A random-field ferromagnet on the honeycomb lattice, repeating every 18 sites

The infinite honeycomb lattice consists of the integer points (x, y) with x − y not divisible by 3, with metric R² = x² + xy + y². Spins σ = ±1 have H = −Σ J σσ′ − Σ η σ, with bonds on the pairs at R² = 1. The couplings have periods (3,3) and (−3,6). A cell's sites are a (1,0), b (0,1), c (2,1), d (0,2), e (1,2), f (3,2), g (−1,3), h (1,3), i (2,3), j (−1,4), k (0,4), l (2,4), m (−2,5), n (0,5), o (1,5), p (−1,6), q (1,6), r (0,7). Two letters name a bond, which may cross into the next cell. Unless listed, J = 1 and η = 0.

Sample 1: η = −1 on b, j, n; η = 1 on k, m; η = −2 on o; η = 2 on d, f, g, h; η = −3 on e, i, r; η = 3 on a, p.
Sample 2: η = −1 on a, f; η = 1 on g, i, k, l; η = −2 on q; η = 2 on m; η = −3 on c, h; η = 3 on d, e, j, n.
Sample 3: η = −1 on b, e, m, n, o, p; η = 1 on d; η = −2 on i; η = 2 on a; η = −3 on j, k, l, r; η = 3 on g, h.
Sample 4: η = −1 on e, h; η = 1 on f, q; η = −2 on b, o; η = 2 on a; η = −3 on l, n; η = 3 on r.

Bound each sample's ground-state energy per cell, E₀, over all configurations of the infinite lattice.

Per cell, E = −S + 2W, where S is the sum of the strengths |J| and |η|, and W is that sum over the broken (positive) terms. A path of bonds between opposite fields, written [a…b], must break a bond or an end's field. If such paths are weighted so that those through each term add to at most its strength, their total weight is at most W. Those tried here repeat no letter and have at most 6 terms.

Sample 1 has S = 57. Its shortest candidates have 3 terms ([ab], [bd], [de], [eh], [fi], [fr], [gj], [hi], [jk], [jm], [kn], [np]), and the best weights give W ≥ 8. Breaking de, eh, fi, fr, hi, b, j, n in every cell (a single letter is a field) would pay for these, but gives [ecp] no break. Allowing up to 4, 5 terms (32, 64 candidates) gives 11, 12.
The certificate puts weight 1 on [bd], [de], [eh], [fr], [fi], [gj], [hi], [np], [ecp], [gqo], [kno], [abli]. So E₀ ≥ −57 + 2·12 = −33.
Setting σ = −1 only on b, c, e, i, l, n, o, q, r breaks ab, bd, cp, de, eh, fi, fr, gq, hi, kn, np, j, so W = 12 and E₀ = −33. The shortest paths proved 67% of W. A ground state can break terms with spare strength only at zero density, and here these are am, ap, cr, dg, fm, hk, jk, jm, lo, qr, a, m, p, r.

Sample 2 has S = 55. Its shortest candidates have 3 terms ([am], [ce], [eh], [fi], [fm], [gq], [hi], [hk]), and the best weights give W ≥ 7. Breaking am, ce, eh, gq, hk, f, i in every cell would pay for these, but gives [abd] no break. Allowing up to 4, 5 terms (24, 58 candidates) gives 9, 10.
The certificate puts weight 1 on [am], [ce], [eh], [gq], [hk], [hi], [cpn], [fil], [noq], [crfm]. So E₀ ≥ −55 + 2·10 = −35.
Setting σ = +1 on the whole cell breaks a, c, f, h, q, so W = 10 and E₀ = −35. The shortest paths proved 70% of W. Strength is spare on ab, ap, bd, bl, de, dg, gj, jk, jm, kn, lo, qr, d, e, j, n.

Sample 3 has S = 56. Its shortest candidates have 3 terms ([ab], [am], [ap], [bd], [de], [eh], [gj], [hi], [hk]), and the best weights give W ≥ 7. Breaking am, ap, gj, hi, hk, b, e in every cell would pay for these, but gives [abl] no break. Allowing up to 4, 5 terms (23, 59 candidates) gives 8, 9.
The certificate puts weight 1 on [am], [ap], [eh], [gj], [hk], [hi], [bdg], [gqr], [decr]. So E₀ ≥ −56 + 2·9 = −38.
Setting σ = +1 only on d, g breaks bd, de, gj, gq, a, h, so W = 9 and E₀ = −38. The shortest paths proved 78% of W. Strength is spare on ab, bl, cp, fi, fm, fr, il, jk, jm, kn, lo, no, np, oq, i, j, k, l, n, o, r.

Sample 4 has S = 46. Its shortest candidates have 3 terms ([ab], [oq]), and the best weights give W ≥ 2. Breaking ab, oq in every cell would pay for these, but gives [apn] no break. Allowing up to 4, 5, 6 terms (10, 30, 70 candidates) gives 5, 6, 7.
The certificate puts weight 1 on [ab], [oq], [apn], [ecr], [hifr], [bdgqr], [fmjkn]. So E₀ ≥ −46 + 2·7 = −32.
Setting σ = +1 only on a, f, m, r breaks ab, ap, cr, fi, jm, qr, q, so W = 7 and E₀ = −32. The shortest paths proved 29% of W. Strength is spare on am, bl, cp, de, eh, gj, hk, il, lo, no, l, n, o.

All this took 0.1 s.